Bosons at fillings 1, 3 and 6 of the lowest Landau level, with softened Coulomb repulsion and a contact force

Spinless bosons on the infinite plane are confined to the lowest Landau level, with ν particles per flux quantum. Lengths are in magnetic lengths. The Coulomb law is softened over a length 2. The pair potential is v(r) = 5 × 1/√(r² + 4), with transform v̂(k) = 5 × 2π exp(−2k)/k. A contact force adds the pseudopotential V₀ = 1. We bound ε, the least interaction energy per particle less the uniform mean field, in this projected model.

Bounds are rounded outwards: lower ones and their terms down, and upper ones (the trial states' energies) up. Gaps and percentages come from the printed numbers.

The guiding centres Rⱼ have a structure factor s = ⟨|Σⱼ exp(ik·Rⱼ)|²⟩/N ≥ 0, averaged over angles and without the mean density's peak. Write x = k² and [f] = ∫s f exp(−x/2) dx. A particle has on average aₘ = 2ν − 2(−1)ᵐ + [Lₘ] ≥ 0 partners of relative angular momentum m, with Laguerre's Lₘ(x). The statistics make aₘ = 0 for odd m. With U = 1 + v̂/(4π), ε = ε₀ + [U]/2, where ε₀ = −½∫U exp(−x/2) dx = −2.054, rounded down. Since s ≥ 0, any W ≤ U has [W] ≤ [U]. A certificate is a W whose moment the constraints bound from below. Interval arithmetic proves each inequality for all x > 0.

ν = 1.
W = −0.18L₁ + 0.023L₃ = −0.157 + 0.111x + 0.069x²/2 − 0.023x³/6 ≤ U

x | 0.5 | 1 | 2 | 4 | 7.4 | 10 | 15
U | 1.860 | 1.338 | 1.104 | 1.023 | 1.004 | 1.001 | 1.000
W | −0.093 | −0.015 | 0.172 | 0.594 | 1.000 | 0.570 | −3.667

So [W] = 0.314 + 0.314ν, and ε ≥ −2.054 + 0.314 = −1.740.

ν = 3. Use the same certificate.

So [W] = 0.314 + 0.314ν, and ε ≥ −2.054 + 0.628 = −1.426.

ν = 6. Use the same certificate.

So [W] = 0.314 + 0.314ν, and ε ≥ −2.054 + 1.099 = −0.955.

From above, a condensate with one vortex in each cell of area 2π has ε = νΣU(G²) exp(−G²/2), over nonzero reciprocal vectors. The triangular lattice's first shells, of six each, have G² = 4π/√3 times 1, 3 and 4, where U = 1.004, 1.000 and 1.000. The table sums all shells, unrounded.

State | ν = 1 | ν = 3 | ν = 6
triangular vortex lattice | 0.17 | 0.49 | 0.97
square vortex lattice | 0.19 | 0.55 | 1.09

Optimized lower bounds follow, first from the pair constraints up to a given m, and last with one group of them left out.

Constraints | ν = 1 | ν = 3 | ν = 6 | Time
s ≥ 0 alone | −2.06 | −2.06 | −2.06 | –
m ≤ 1 | −2.06 | −2.06 | −2.06 | 0.02 s
m ≤ 3 | −1.74 | −1.43 | −0.96 | 0.03 s
m ≤ 5 | −1.71 | −1.39 | −0.91 | 0.04 s
m ≤ 7 | −1.71 | −1.39 | −0.91 | 0.06 s
m ≤ 11 | −1.70 | −1.38 | −0.90 | 0.06 s
m ≤ 15 | −1.70 | −1.38 | −0.90 | 0.08 s
m ≤ 19 | −1.70 | −1.38 | −0.90 | 0.1 s
m ≤ 19 without the statistics' zeros | −2.06 | −2.06 | −2.06 | –
m ≤ 19 without aₘ ≥ 0 | −1.74 | −1.42 | −0.94 | –

With gaps relative to |ε₀|:
At ν = 1, −1.70 ≤ ε ≤ 0.17 (91%).
At ν = 3, −1.38 ≤ ε ≤ 0.49 (91%).
At ν = 6, −0.90 ≤ ε ≤ 0.97 (91%).

The first amplitudes at the relaxations' optima are uncertified, and 0 means under 0.0005.

m | 0 | 2 | 4 | 6
pseudopotential Vₘ | 2.89 | 1.34 | 1.07 | 0.921
ν = 1: aₘ with pair constraints | 0.72 | 7.38 | 0 | 4.36
in the best trial state | 2.32 | 6.13 | 0 | 8.57
ν = 3: aₘ with pair constraints | 5.35 | 19.71 | 0 | 20.59
in the best trial state | 6.96 | 18.39 | 0 | 25.71
ν = 6: aₘ with pair constraints | 12.30 | 38.12 | 0 | 46.07
in the best trial state | 13.92 | 36.79 | 0 | 51.43